Certifying the spin gap of [4]radialene in the Hubbard model

The molecule is C₈H₈, with the SMILES C=C1C(=C)C(=C)C1=C. Its eight carbons, numbered in that order, have one π orbital each, and the eight bonds are 1–2–3–4, 5–6, 7–8, 2–7, 3–5 and 5–7. The Hamiltonian is H = −Σ tᵢⱼhᵢⱼ + U Σ nᵢ↑nᵢ↓, where hᵢⱼ = Σσ (c†ᵢσ cⱼσ + h.c.) hops along a bond. The hopping tᵢⱼ is 0.9 on 2–3, 2–7, 3–5 and 5–7, and 1.1 on the other bonds, with U = 3.

For eight π electrons in this finite lattice model, E(S) is the lowest energy with total spin S. Which spin lies lowest, and by how much?

Bounds are rounded outwards (lower ones down, upper ones up). Gaps and percentages come from the rounded numbers.

The Hückel levels are ±2.3213, ±1.1000 (twice) and ±0.5213, so eight free electrons close a shell below a gap of 1.0426. Atom by atom, the frontier orbitals are (0.45, 0.21, −0.21, −0.45, 0.21, 0.45, −0.21, −0.45) at −0.5213 and (0.45, −0.21, −0.21, 0.45, −0.21, 0.45, −0.21, 0.45) at 0.5213. Atoms 1, 3, 6 and 7 form one sublattice, against four in the other, so Lieb's theorem gives S = 0, but not the size of the gap. The table has the first four of the five possible spins.

S | multiplets | free electrons | E(S) ≤ (numerical eigenvector)
0 | 1,764 | −10.09 | −5.641
1 | 2,352 | −9.04 | −4.968
2 | 720 | −6.84 | −3.892
3 | 63 | −4.64 | −2.585

The trial states suggest Δ = E(1) − E(0) ≈ 0.673, but a positive lower bound on Δ needs a lower bound on E(1) above −5.641. We minimize ⟨H⟩ over moments for which ⟨A†B⟩ is a positive semidefinite matrix, and verify the dual solution in interval arithmetic. The sector enters as ⟨A†Z⟩ = 0 for Z = Σnᵢ − 8 and the total Sᶻ − S and S⁺, which annihilate a multiplet's top state. Moments are averaged over particle–hole conjugation and the eight permutations of the atoms that preserve H. Rung 0 draws A and B from 1, cᵢσ, nᵢ, nᵢ↑nᵢ↓, cᵢ↑cᵢ↓ and the spins Sᵢ, and each later rung adds a family, all together with adjoints, spin-rotated images and i ↔ j.

rung | added | moments | seconds | E(0) ≥ | E(1) ≥ | Δ ≥ | Δ ≤
0 | – | 34 and 56 | 0.2 | −10.086 | −9.043 | −3.402 | 5.118
1 | nᵢ↓cᵢ↑ on the 8 atoms | 42 and 73 | 0.2 | −6.031 | −5.514 | 0.127 | 1.063
2 | Sᶻᵢcⱼ↑ + S⁻ᵢcⱼ↓ on the 8 bonds | 64 and 122 | 0.3 | −5.760 | −5.180 | 0.461 | 0.792
3 | Sᶻᵢcₖ↑ + S⁻ᵢcₖ↓ on the 10 pairs i, k two bonds apart | 109 and 217 | 0.6 | −5.700 | −5.126 | 0.515 | 0.732
4 | c†ⱼ↓cᵢ↑cᵢ↓ on the 8 bonds | 151 and 308 | 1 | −5.697 | −5.109 | 0.532 | 0.729
5 | c†c and cc on all 28 pairs (the D, Q and G conditions) | 222 and 481 | 2.2 | −5.684 | −5.052 | 0.589 | 0.716
6 | nᵢcⱼ↑ on the 8 bonds | 265 and 574 | 3.2 | −5.674 | −5.039 | 0.602 | 0.706
7 | the spin-½ parts of c†cc, one factor per atom, on the 12 connected triples | 447 and 1001 | 23 | −5.655 | −5.015 | 0.626 | 0.687

Rung 1 is the first to prove Δ > 0, and the last bracket is 9.1% as wide as the expected gap. For the other spins, rung 1 without the condition on S⁺ gives E(S) ≥ −4.409 for all S ≥ 2. So the ground state is a singlet, and these bounds put every other spin at least 0.626 higher. Here the sectors are small enough for verified Cholesky factorizations of H − E. With the numerical eigenvectors they give −5.6416 ≤ E(0) ≤ −5.6415 and −4.9685 ≤ E(1) ≤ −4.9684, so 0.6730 ≤ Δ ≤ 0.6732. The differences of each rung's two lower bounds, 0.517, 0.580, 0.574, 0.588, 0.632, 0.635 and 0.640 from rung 1 on, are only estimates. At rung 7, a rotation-invariant mixture with only ⟨S²⟩ ≥ 2 has 447 moments and gives E(1) ≥ −5.394, a loss of 0.379. Keeping Sᶻ = 1 but dropping the condition on S⁺ gives −5.015, with no loss at these digits.

Some uncertified moments at rung 7, beside the symmetry-averaged trial states', are:

moment | S = 0, optimum | S = 0, trial | S = 1, optimum | S = 1, trial
⟨Sᶻ₁⟩ | 0.000 | 0.000 | 0.228 | 0.230
⟨Sᶻ₂⟩ | 0.000 | 0.000 | 0.022 | 0.020
⟨h₁₂⟩ | 1.511 | 1.525 | 1.143 | 1.151
⟨h₂₃⟩ | 0.563 | 0.549 | 0.737 | 0.735
electrons per orbital at −1.1000 | 1.839 | 1.838 | 1.746 | 1.755
electrons per orbital at −0.5213 | 1.733 | 1.751 | 1.164 | 1.153
electrons per orbital at 0.5213 | 0.267 | 0.249 | 0.836 | 0.847
electrons per orbital at 1.1000 | 0.161 | 0.162 | 0.254 | 0.245

For other values of U the first rungs give these lower bounds on Δ.

U | E(0) ≤ | E(1) ≤ | difference | rung 1 | rung 2 | rung 3 | rung 4 | rung 5 | rung 6 | rung 7
1 | −8.266 | −7.371 | 0.895 | 0.752 | 0.831 | 0.847 | 0.860 | 0.886 | 0.889 | 0.892
2 | −6.796 | −6.018 | 0.778 | 0.401 | 0.623 | 0.660 | 0.681 | 0.736 | 0.745 | 0.757
4 | −4.747 | −4.168 | 0.579 | −0.057 | 0.341 | 0.407 | 0.419 | 0.464 | 0.478 | 0.511
8 | −2.761 | −2.419 | 0.342 | −0.283 | 0.123 | 0.209 | 0.213 | 0.225 | 0.233 | 0.261
16 | −1.447 | −1.269 | 0.178 | −0.222 | 0.043 | 0.107 | 0.108 | 0.112 | 0.114 | 0.123